Bounds on BeH₆⁸⁺ (line, R = 1.5 bohr) carried over from other molecules

Two electrons move in the continuum around fixed nuclei: H(1), Be, H(2), H(3), H(4), H(5) and H(6) lie on a line in that order, with spacing R, where R = 1.5. In atomic units Ĥ = h₁ + h₂ + 1/r₁₂, with h = −∇²/2 − 1/r_H(1) − 4/r_Be − 1/r_H(2) − 1/r_H(3) − 1/r_H(4) − 1/r_H(5) − 1/r_H(6). Energies omit the nuclear repulsion, 4·1/1.5 + 2·4/1.5 + 4·1/3 + 4/3 + 3·1/4.5 + 4/4.5 + 2·1/6 + 4/6 + 1/7.5 + 4/7.5 + 1/9 = 14. The point group is C∞v, of whose rotations about the z axis only multiples of 45° are used to sort the states. How well do certified results for other charges and sizes bound the energy E of its lowest singlet and triplet, with no new integral?

Bounds are rounded outwards (lower ones down, upper ones up), with L/κ and its weighted sum rounded down and the cost of missing charge up. Percentages come from the printed numbers.

Let another molecule have the certified lower bound L, and fit on some of these centres when enlarged κ times. Scaling gives κT − ΣZ/r + 1/r₁₂ ≥ L/κ with its charges Z, where T is the kinetic energy. From a library of solved molecules of comparable charge and size, a linear program picks some, with weights w that use no more repulsion than Ĥ has (Σw ≤ 1), and leave a share t = 1 − Σwκ ≥ 0 of T. If charges totalling z are missing once w is rounded down, they and tT are bounded like a hydrogenic atom, which costs z²/t for singlets and 5z²/(8t) for triplets. Then E is at least Σ wL/κ less that cost. Each row names a molecule, its charges and the centres that it is put on, and κ is the first two centres' distance here over that in the molecule (rounded up if irrational). The linear program is run with molecules of up to two, six and then seven centres, and a run is left out if it closes under a tenth of the remaining gap to the direct upper bound below.

singlets of diatomics | L | κ | Z at H(1) | Z at Be | Z at H(2) | Z at H(3) | Z at H(4) | Z at H(5) | Z at H(6) | L/κ | w
NeC¹⁴⁺ (10, 6) on Be, H(2) | −105.927 | 1.5/1 = 1.5 | 0 | 10 | 6 | 0 | 0 | 0 | 0 | −70.618 | 0.027
BeLi⁵⁺ (4, 3) on Be, H(1) | −16.063 | 1.5/2.5 = 0.6 | 3 | 4 | 0 | 0 | 0 | 0 | 0 | −26.772 | 0.333
BeLi⁵⁺ (4, 3) on Be, H(2) | −16.063 | 1.5/2.5 = 0.6 | 0 | 4 | 3 | 0 | 0 | 0 | 0 | −26.772 | 0.076
BLi⁶⁺ (5, 3) on Be, H(2) | −24.434 | 1.5/2.5 = 0.6 | 0 | 5 | 3 | 0 | 0 | 0 | 0 | −40.724 | 0.201
BLi⁶⁺ (5, 3) on Be, H(3) | −24.434 | 3/2.5 = 1.2 | 0 | 5 | 0 | 3 | 0 | 0 | 0 | −20.362 | 0.038
N₂¹²⁺ (7, 7) on Be, H(3) | −57.682 | 3/1.5 = 2 | 0 | 7 | 0 | 7 | 0 | 0 | 0 | −28.841 | 0.126
N₂¹²⁺ (7, 7) on H(4), H(6) | −57.682 | 3/1.5 = 2 | 0 | 0 | 0 | 0 | 7 | 0 | 7 | −28.841 | 0.071
O₂¹⁴⁺ (8, 8) on H(4), H(5) | −76.025 | 1.5/1.25 = 1.2 | 0 | 0 | 0 | 0 | 8 | 8 | 0 | −63.355 | 0.062
O₂¹⁴⁺ (8, 8) on H(5), H(6) | −76.025 | 1.5/1.25 = 1.2 | 0 | 0 | 0 | 0 | 0 | 8 | 8 | −63.355 | 0.062
weighted sum |  | 0.9949 | 0.999 | 3.983 | 0.993 | 0.996 | 0.993 | 0.992 | 0.993 | −35.3535 | 0.996

With z = 0.001 + 0.017 + 0.007 + 0.004 + 0.007 + 0.008 + 0.007 and t = 0.0051, E ≥ −35.3535 − 0.5100 = −35.8635.

singlets of up to six centres | L | κ | Z at H(1) | Z at Be | Z at H(2) | Z at H(3) | Z at H(4) | Z at H(5) | Z at H(6) | L/κ | w
BH₃⁶⁺ (5, 1, 1, 1) on Be, H(2), H(3), H(4) | −23.866 | 1.5/2 = 0.75 | 0 | 5 | 1 | 1 | 1 | 0 | 0 | −31.822 | 0.168
HeH₅⁵⁺ (2, 1, 1, 1, 1, 1) on Be, H(2), H(3), H(4), H(5), H(6) | −5.451 | 1.5/2 = 0.75 | 0 | 2 | 1 | 1 | 1 | 1 | 1 | −7.268 | 0.456
He₆¹⁰⁺ (2, 2, 2, 2, 2, 2) on Be, H(2), H(3), H(4), H(5), H(6) | −14.572 | 1.5/1.25 = 1.2 | 0 | 2 | 2 | 2 | 2 | 2 | 2 | −12.144 | 0.187
NeC¹⁴⁺ (10, 6) on Be, H(1) | −105.927 | 1.5/1 = 1.5 | 6 | 10 | 0 | 0 | 0 | 0 | 0 | −70.618 | 0.166
O₂¹⁴⁺ (8, 8) on H(5), H(6) | −76.025 | 1.5/1.25 = 1.2 | 0 | 0 | 0 | 0 | 0 | 8 | 8 | −63.355 | 0.021
weighted sum |  | 0.9666 | 0.996 | 3.786 | 0.998 | 0.998 | 0.998 | 0.998 | 0.998 | −23.9843 | 0.998

With z = 0.004 + 0.214 + 0.002 + 0.002 + 0.002 + 0.002 + 0.002 and t = 0.0334, E ≥ −23.9843 − 1.5565 = −25.5408. From above, the library's best singlet trial function for this shape, that of LiH₆⁷⁺ (1, 3, 1, 1, 1, 1, 1) on H(1), Be, H(2), H(3), H(4), H(5), H(6), with κ = 1, has T ≤ 7.237, 1/r₁₂ ≤ 1.555 and Σ1/r ≥ 1.325 at H(1), 5.345 at Be, 1.379 at H(2), 0.676 at H(3), 0.448 at H(4), 0.335 at H(5) and 0.267 at H(6), so E ≤ 7.237 + (1.555 − 1.325 − 4·5.345 − 1.379 − 0.676 − 0.448 − 0.335 − 0.267) ≤ −17.018.

triplets of diatomics | L | κ | Z at H(1) | Z at Be | Z at H(2) | Z at H(3) | Z at H(4) | Z at H(5) | Z at H(6) | L/κ | w
NeC¹⁴⁺ (10, 6) on Be, H(1) | −83.185 | 1.5/1 = 1.5 | 6 | 10 | 0 | 0 | 0 | 0 | 0 | −55.457 | 0.113
NeC¹⁴⁺ (10, 6) on Be, H(2) | −83.185 | 1.5/1 = 1.5 | 0 | 10 | 6 | 0 | 0 | 0 | 0 | −55.457 | 0.166
Li₂⁴⁺ (3, 3) on H(3), H(4) | −10.670 | 1.5/3 = 0.5 | 0 | 0 | 0 | 3 | 3 | 0 | 0 | −21.340 | 0.111
Li₂⁴⁺ (3, 3) on H(4), H(5) | −10.670 | 1.5/3 = 0.5 | 0 | 0 | 0 | 0 | 3 | 3 | 0 | −21.340 | 0.111
Li₂⁴⁺ (3, 3) on H(5), H(6) | −10.670 | 1.5/3 = 0.5 | 0 | 0 | 0 | 0 | 0 | 3 | 3 | −21.340 | 0.222
BeHe⁴⁺ (4, 2) on Be, H(1) | −11.689 | 1.5/3 = 0.5 | 2 | 4 | 0 | 0 | 0 | 0 | 0 | −23.378 | 0.079
BeLi⁵⁺ (4, 3) on Be, H(1) | −14.909 | 1.5/2.5 = 0.6 | 3 | 4 | 0 | 0 | 0 | 0 | 0 | −24.849 | 0.052
N₂¹²⁺ (7, 7) on Be, H(3) | −57.681 | 3/1.5 = 2 | 0 | 7 | 0 | 7 | 0 | 0 | 0 | −28.841 | 0.095
N₂¹²⁺ (7, 7) on H(4), H(6) | −57.681 | 3/1.5 = 2 | 0 | 0 | 0 | 0 | 7 | 0 | 7 | −28.841 | 0.047
weighted sum |  | 0.9952 | 0.992 | 3.979 | 0.996 | 0.998 | 0.995 | 0.999 | 0.995 | −32.1819 | 0.996

With z = 0.008 + 0.021 + 0.004 + 0.002 + 0.005 + 0.001 + 0.005 and t = 0.0048, E ≥ −32.1819 − 0.2756 = −32.4575.

triplets of up to six centres | L | κ | Z at H(1) | Z at Be | Z at H(2) | Z at H(3) | Z at H(4) | Z at H(5) | Z at H(6) | L/κ | w
H₆⁴⁺ (1, 1, 1, 1, 1, 1) on Be, H(2), H(3), H(4), H(5), H(6) | −3.083 | 1.5/3 = 0.5 | 0 | 1 | 1 | 1 | 1 | 1 | 1 | −6.166 | 0.431
HeH₅⁵⁺ (2, 1, 1, 1, 1, 1) on Be, H(2), H(3), H(4), H(5), H(6) | −5.424 | 1.5/2 = 0.75 | 0 | 2 | 1 | 1 | 1 | 1 | 1 | −7.232 | 0.068
He₆¹⁰⁺ (2, 2, 2, 2, 2, 2) on Be, H(2), H(3), H(4), H(5), H(6) | −14.403 | 1.5/1.25 = 1.2 | 0 | 2 | 2 | 2 | 2 | 2 | 2 | −12.003 | 0.25
NeBe¹²⁺ (10, 4) on Be, H(1) | −71.957 | 1.5/1 = 1.5 | 4 | 10 | 0 | 0 | 0 | 0 | 0 | −47.972 | 0.25
weighted sum |  | 0.9415 | 1 | 3.567 | 0.999 | 0.999 | 0.999 | 0.999 | 0.999 | −18.1431 | 0.999

With z = 0.433 + 0.001 + 0.001 + 0.001 + 0.001 + 0.001 and t = 0.0585, E ≥ −18.1431 − 2.0497 = −20.1928. From above, the library's best triplet trial function for this shape, that of LiH₆⁷⁺ (1, 3, 1, 1, 1, 1, 1) on H(1), Be, H(2), H(3), H(4), H(5), H(6), with κ = 1, has T ≤ 5.458, 1/r₁₂ ≤ 0.454 and Σ1/r ≥ 0.952 at H(1), 3.475 at Be, 1.685 at H(2), 1.308 at H(3), 0.782 at H(4), 0.476 at H(5) and 0.339 at H(6), so E ≤ 5.458 + (0.454 − 0.952 − 4·3.475 − 1.685 − 1.308 − 0.782 − 0.476 − 0.339) ≤ −13.530.

Solving this system directly shows the losses. In brackets is each bound's distance from the direct upper bound, relative to the ionization energy (the ion's ground energy, from a separate trial function, less this level's upper bound: −10.190 + 18.037 = 7.847 for ¹Σ⁺, −10.190 + 14.152 = 3.962 for ³Σ⁺):

spin | direct enclosure | direct, without electron repulsion | carried lower bounds | carried upper bound
singlet | [−18.0376951, −18.0376644] | −20.398 (30%) | −35.8635 (227%), −25.5408 (96%) | −17.018 (13%)
triplet | [−14.15315, −14.15205] | −14.900 (19%) | −32.4575 (462%), −20.1928 (152%) | −13.530 (16%)